A one-dimensional cluster ABCD with contact forces

The real line holds one particle A of mass 1, one particle B of mass 5, one particle C of mass 1 and one particle D of mass 1. H = Σpᵢ²/2mᵢ + Σgᵢⱼδ(xᵢ − xⱼ) over six pairs (ħ = 1), where g(AB) = −1, g(AC) = −4, g(AD) = 1, g(BC) = −4, g(BD) = −4 and g(CD) = 0. Is ABCD stable, and where is the bottom E of its spectrum?

Decimal bounds, including those on the margin of stability, are rounded outwards (lower ones down, upper ones up). Percentages come from the printed bounds.

A pair of reduced mass μ has the cusp exp(−κ|x|), with κ = −μg: κ(AB) = 1 × 5/6 = 5/6, κ(AC) = 4 × 1/2 = 2, κ(AD) = −1 × 1/2 = −1/2, κ(BC) = 4 × 5/6 = 10/3, κ(BD) = 4 × 5/6 = 10/3 and κ(CD) = 0 × 1/2 = 0. So AB is bound at −½ × 5/6 × 1 = −5/12, AC is bound at −½ × 2 × 4 = −4, BC is bound at −½ × 10/3 × 4 = −20/3 and BD is bound at −½ × 10/3 × 4 = −20/3.

Hall–Post: the internal kinetic energy is the sum of the pairs' relative ones with weights (mᵢ + mⱼ)/8, and each weight divides that pair's energy. Dropping the AD repulsion leaves E ≥ −(5/12)/(3/4) − 4/(1/4) − (20/3)/(3/4) − (20/3)/(3/4) = −103/3 ≥ −34.3334.

Barta: E is at least the least Hψ/ψ of any positive ψ. The product ψ of the six cusps cancels every δ, and decays in each gap at the rate a = Σκ of the pairs spanning it. With vᵢ = −∂ᵢ ln ψ/mᵢ, the twelve orderings up to reflection have
ordering | a | v | Hψ/ψ = −Σ½mv² | probability, rounded to sum to 1
ABCD | 7/3, 49/6, 17/6 | −7/3, −7/6, 16/3, 17/6 | −877/36 | 0.1161
ABDC | 7/3, 49/6, 16/3 | −7/3, −7/6, 17/6, 16/3 | −877/36 | 0.0617
ACBD | 7/3, 11/3, 17/6 | −7/3, −4/3, 1/6, 17/6 | −277/36 | 0.2585
ACDB | 7/3, 11/3, 15/2 | −7/3, −4/3, −23/6, 3/2 | −199/12 | 0.0977
ADBC | 7/3, 37/6, 16/3 | −7/3, −23/6, 1/6, 16/3 | −877/36 | 0.0817
ADCB | 7/3, 37/6, 15/2 | −7/3, −23/6, −4/3, 3/2 | −199/12 | 0.0581
BACD | 15/2, 49/6, 17/6 | −3/2, −2/3, 16/3, 17/6 | −289/12 | 0.0361
BADC | 15/2, 49/6, 16/3 | −3/2, −2/3, 17/6, 16/3 | −289/12 | 0.0192
BCAD | 15/2, 37/6, 17/6 | −3/2, 4/3, 10/3, 17/6 | −193/12 | 0.0478
BDAC | 15/2, 11/3, 16/3 | −3/2, 23/6, −5/3, 16/3 | −343/12 | 0.0427
CABD | 16/3, 11/3, 17/6 | −16/3, 5/3, 1/6, 17/6 | −709/36 | 0.1131
CBAD | 16/3, 37/6, 17/6 | −16/3, −1/6, 10/3, 17/6 | −859/36 | 0.0673
The least value, in BDAC, proves E ≥ −343/12 ≥ −28.5834. The probabilities go as 1/Πa, and averaging with their unrounded values gives E ≤ −18.0479.

The v need not be a gradient. Squaring ∂ᵢ + mᵢvᵢ proves E ≥ −max Σ½mv² whenever the separation speeds of two neighbours, before and after their exchange, add up to at least −2g: 2 for AB, 8 for AC, −2 for AD, 8 for BC, 8 for BD and 0 for CD. The optimum rounds to this, with v reversed and negated in mirror images.
ordering | v | Σ½mv²
ABCD | −2.51, −0.95, 4.36, 2.93 | 19.20355
ABDC | −2.07, −1.07, 2.99, 4.42 | 19.24295
ACBD | −4.12, −2.21, 0.48, 3.93 | 19.2277
ACDB | −3.86, −1.35, −2.93, 1.62 | 19.2145
ADBC | −2.05, −3.69, 0.25, 4.51 | 19.2356
ADCB | −2.63, −3.65, −2.07, 1.67 | 19.2344
BACD | −1.29, −0.85, 4.84, 2.46 | 19.2601
BADC | −1.37, −0.37, 2.42, 4.8 | 19.2089
BCAD | −1.64, 1.51, 3.82, 2.84 | 19.19305
BDAC | −1.24, 3.44, −1.35, 4.14 | 19.24185
CABD | −5.05, 1.04, 0.12, 3.44 | 19.24485
CBAD | −4.93, −0.08, 2.84, 2.48 | 19.27645
In ACBD, for instance, AC has 1.91 + 6.09 = 8 with CABD, CB has 2.69 + 5.31 = 8 with ABCD and BD has 3.45 + 4.55 = 8 with ACDB. Hence E ≥ −19.27645.

For an upper bound, let the rate in a gap depend freely on the two groups that it separates: a = 2.9 for A–BCD, 7.7 for B–ACD, 5 for C–ABD, 3.2 for D–ABC, 7.9 for AB–CD, 4.6 for AC–BD and 6.3 for AD–BC.
ordering | probability, rounded to sum to 1 | v | Σ½mv² | contacts Σga
ABCD | 0.1160 | −2.9, −1, 4.7, 3.2 | 22.87 | −2.9 − 31.6 = −34.5
ABDC | 0.0742 | −2.9, −1, 2.9, 5 | 23.41 | −2.9 − 31.6 = −34.5
ACBD | 0.1992 | −2.9, −1.7, 0.28, 3.2 | 10.97 | −11.6 − 18.4 − 12.8 = −42.8
ACDB | 0.0828 | −2.9, −1.7, −3.1, 1.54 | 16.38 | −11.6 − 30.8 = −42.4
ADBC | 0.0931 | −2.9, −3.4, 0.26, 5 | 22.65 | 2.9 − 25.2 − 20 = −42.3
ADCB | 0.0604 | −2.9, −3.4, −1.4, 1.54 | 16.89 | 2.9 − 30.8 = −27.9
BACD | 0.0437 | −1.54, −0.2, 4.7, 3.2 | 22.11 | −7.7 − 31.6 = −39.3
BADC | 0.0280 | −1.54, −0.2, 2.9, 5 | 22.65 | −7.7 + 7.9 = 0.2
BCAD | 0.0548 | −1.54, 1.4, 3.1, 3.2 | 16.83 | −30.8 − 25.2 + 3.2 = −52.8
BDAC | 0.0480 | −1.54, 3.1, −0.4, 5 | 23.31 | −30.8 + 4.6 − 20 = −46.2
CABD | 0.1155 | −5, 0.4, 0.28, 3.2 | 17.90 | −20 − 4.6 − 12.8 = −37.4
CBAD | 0.0843 | −5, −0.26, 3.1, 3.2 | 22.59 | −20 − 6.3 + 3.2 = −23.1
The unrounded entries give E ≤ −18.6369, and sums of 3, 8 and 24 such functions give −18.7102, −18.8032 and −18.8525 (1.2 s).

Against E ≤ −18.8525, relative gaps are 82% for Hall–Post, 52% for Barta and 2.0% for the unrounded v, whose bound is −19.2329 (30 ms). Dropping the AD repulsion lowers that to −20.529. Uncertified, the optimum's multipliers (and the trial state) give probability 0.146 (0.178) to ACBD, 0.127 (0.119) to ABCD and 0.119 (0.114) to CABD, the trial state's three likeliest orderings, while ⟨δ⟩ is 1.95 (2.11) for AB, 2.47 (2.38) for AC, 1.12 (1.28) for AD, 3.72 (3.65) for BC, 3.22 (3.22) for BD and 1.72 (1.77) for CD.

The same bound on the fragments gives thresholds of at least −13.7960 for D + ABC, at least −13.4273 for A + BCD, −32/3 for AC + BD, at least −6.6883 for C + ABD, −20/3 for AD + BC, at least −4.0001 for B + ACD and −5/12 for AB + CD. So ABCD is stable, by at least 5.0565, or about 27% of |E|.